Anisotropic Rabi model: which of two sectors lies lower

A doublet (σz = ±1, σ₊ = σ₋† = |↑⟩⟨↓|) couples to an untruncated oscillator a. In units of a's quantum,
H = a†a + σz + 0.8(aσ₊ + a†σ₋) + 0.6(a†σ₊ + aσ₋).
E₁ is the lowest energy among the states that H connects to |0,↓⟩ (no quanta), and E₂ the same for |0,↑⟩. Enclose E₂ − E₁.

Bounds, which may include a small safety margin, are rounded outwards (lower ones down, upper ones up), and pivots are rounded down. Gaps come from the printed numbers.

First sector. aσ₊ annihilates |0,↓⟩, and a†σ₊ and a†σ₋ alternately generate |0,↓⟩, |1,↑⟩, |2,↓⟩, |3,↑⟩, |4,↓⟩, …. In this chain d(n) = ⟨n|H|n⟩ and β(n) = ⟨n−1|H|n⟩², counting sites from 0.
|2j,↓⟩: d(2j) = 2j − 1, β(2j) = 0.64(2j).
|2j+1,↑⟩: d(2j+1) = (2j+1) + 1 = 2j + 2, β(2j+1) = 0.36(2j+1).
Thus d = −1, 2, 1, 4, 3, 6, 5, 8, … and β = 0, 0.36, 1.28, 1.08, 2.56, 1.8, 3.84, 2.52, ….

Second sector. aσ₋ annihilates |0,↑⟩, and a†σ₋ and a†σ₊ alternately generate |0,↑⟩, |1,↓⟩, |2,↑⟩, |3,↓⟩, |4,↑⟩, ….
|2j,↑⟩: d(2j) = 2j + 1, β(2j) = 0.36(2j).
|2j+1,↓⟩: d(2j+1) = (2j+1) − 1 = 2j, β(2j+1) = 0.64(2j+1).
Thus d = 1, 0, 3, 2, 5, 4, 7, 6, … and β = 0, 0.64, 0.72, 1.92, 1.44, 3.2, 2.16, 4.48, ….

In the first sector, ψ = (50, −12, 7, −1) has Σψ² = 2694 and Σdψ² = −2500 + 288 + 49 + 4 = −2159, and the links subtract 2(600√0.36 + 84√1.28 + 7√1.08) ≥ 924.6, so ⟨H⟩ ≤ (−2159 − 924.6)/2694 ≤ −1.144. For any weight q > 0, a link can lower the energy by at most qψ(n)² + (β/q)ψ(n−1)², by a completed square. So H ≥ diag R, with R(n) = d(n) − q(n) − β(n+1)/q(n+1) and q(0) = 0. In the second sector, q(2j) = 0.64(2j) and q(2j+1) = 0.64(2j+1) give
R(2j) = 2j + 1 − 0.64(2j) − 1 = 0.72j,
R(2j+1) = 2j − 0.64(2j+1) − 0.5625 = 0.72j − 1.2025.
Beyond site 4, R(n) ≥ R(5) = 0.2375 ≥ x = −0.646, so there the pivots of H − x, eliminated inwards by p(n) = d(n) − x − β(n+1)/p(n+1), are at least q(n). From q(5) = 3.2, rounding down:
p(4): 5.646 − 3.2/3.2 → 4.646
p(3): 2.646 − 1.44/4.646 → 2.336
p(2): 3.646 − 1.92/2.336 → 2.824
p(1): 0.646 − 0.72/2.824 → 0.391
p(0): 1.646 − 0.64/0.391 → 0.009
All are positive, so E₂ ≥ −0.646 > −1.144 ≥ E₁.

Conversely, for E₂, ψ = (24, −50, 15, −9, 2) has Σψ² = 3386 and Σdψ² = 576 + 675 + 162 + 20 = 1433, and the links subtract 2(1200√0.64 + 750√0.72 + 135√1.92 + 18√1.44) ≥ 3610.1, so ⟨H⟩ ≤ (1433 − 3610.1)/3386 ≤ −0.642. For E₁, q(2j) = 0.8(2j) and q(2j+1) = 0.8(2j+1) give
R(2j) = 2j − 1 − 0.8(2j) − 0.45 = 0.4j − 1.45,
R(2j+1) = 2j + 2 − 0.8(2j+1) − 0.8 = 0.4j + 0.4.
Beyond site 3, R(n) ≥ R(4) = −0.65 ≥ x = −1.147, and from q(4) = 3.2:
p(3): 5.147 − 2.56/3.2 → 4.347
p(2): 2.147 − 1.08/4.347 → 1.898
p(1): 3.147 − 1.28/1.898 → 2.472
p(0): 0.147 − 0.36/2.472 → 0.001
Hence 0.498 ≤ E₂ − E₁ ≤ −0.642 + 1.147 = 0.505.

With more digits, and the two gaps' sum relative to the splitting of about 0.502:
last site kept | E₁ | E₂ | both gaps/splitting | decided | time
1 | [−1.153, −1.115] | [−0.90, −0.44] | 0.99 | yes | 5 ms
2 | [−1.1502, −1.1415] | [−0.658, −0.599] | 0.13 | yes | 5 ms
3 | [−1.14569, −1.14495] | [−0.652, −0.638] | 0.029 | yes | 6 ms
4 | [−1.145575, −1.145496] | [−0.6444, −0.6431] | 0.0027 | yes | 5 ms
6 | [−1.14554230, −1.14554191] | [−0.6439807, −0.6439707] | 2.1e-5 | yes | 7 ms
So 0.501561 ≤ E₂ − E₁ ≤ 0.501572 from the last row, against 1 without the coupling. The last row's upper states have ⟨a†a⟩ ≈ 0.0967 and ⟨σz⟩ ≈ −0.889, against ⟨a†a⟩ ≈ 0.943 and ⟨σz⟩ ≈ −0.517 (uncertified).

With the couplings scaled by λ:
λ | E₂ − E₁
0.25 | [0.954, 0.955]
0.5 | [0.836, 0.837]
0.75 | [0.678, 0.679]
1 | [0.501, 0.502]
1.25 | [0.325, 0.326]
1.5 | [0.174, 0.175]
2 | [0.0221, 0.0222]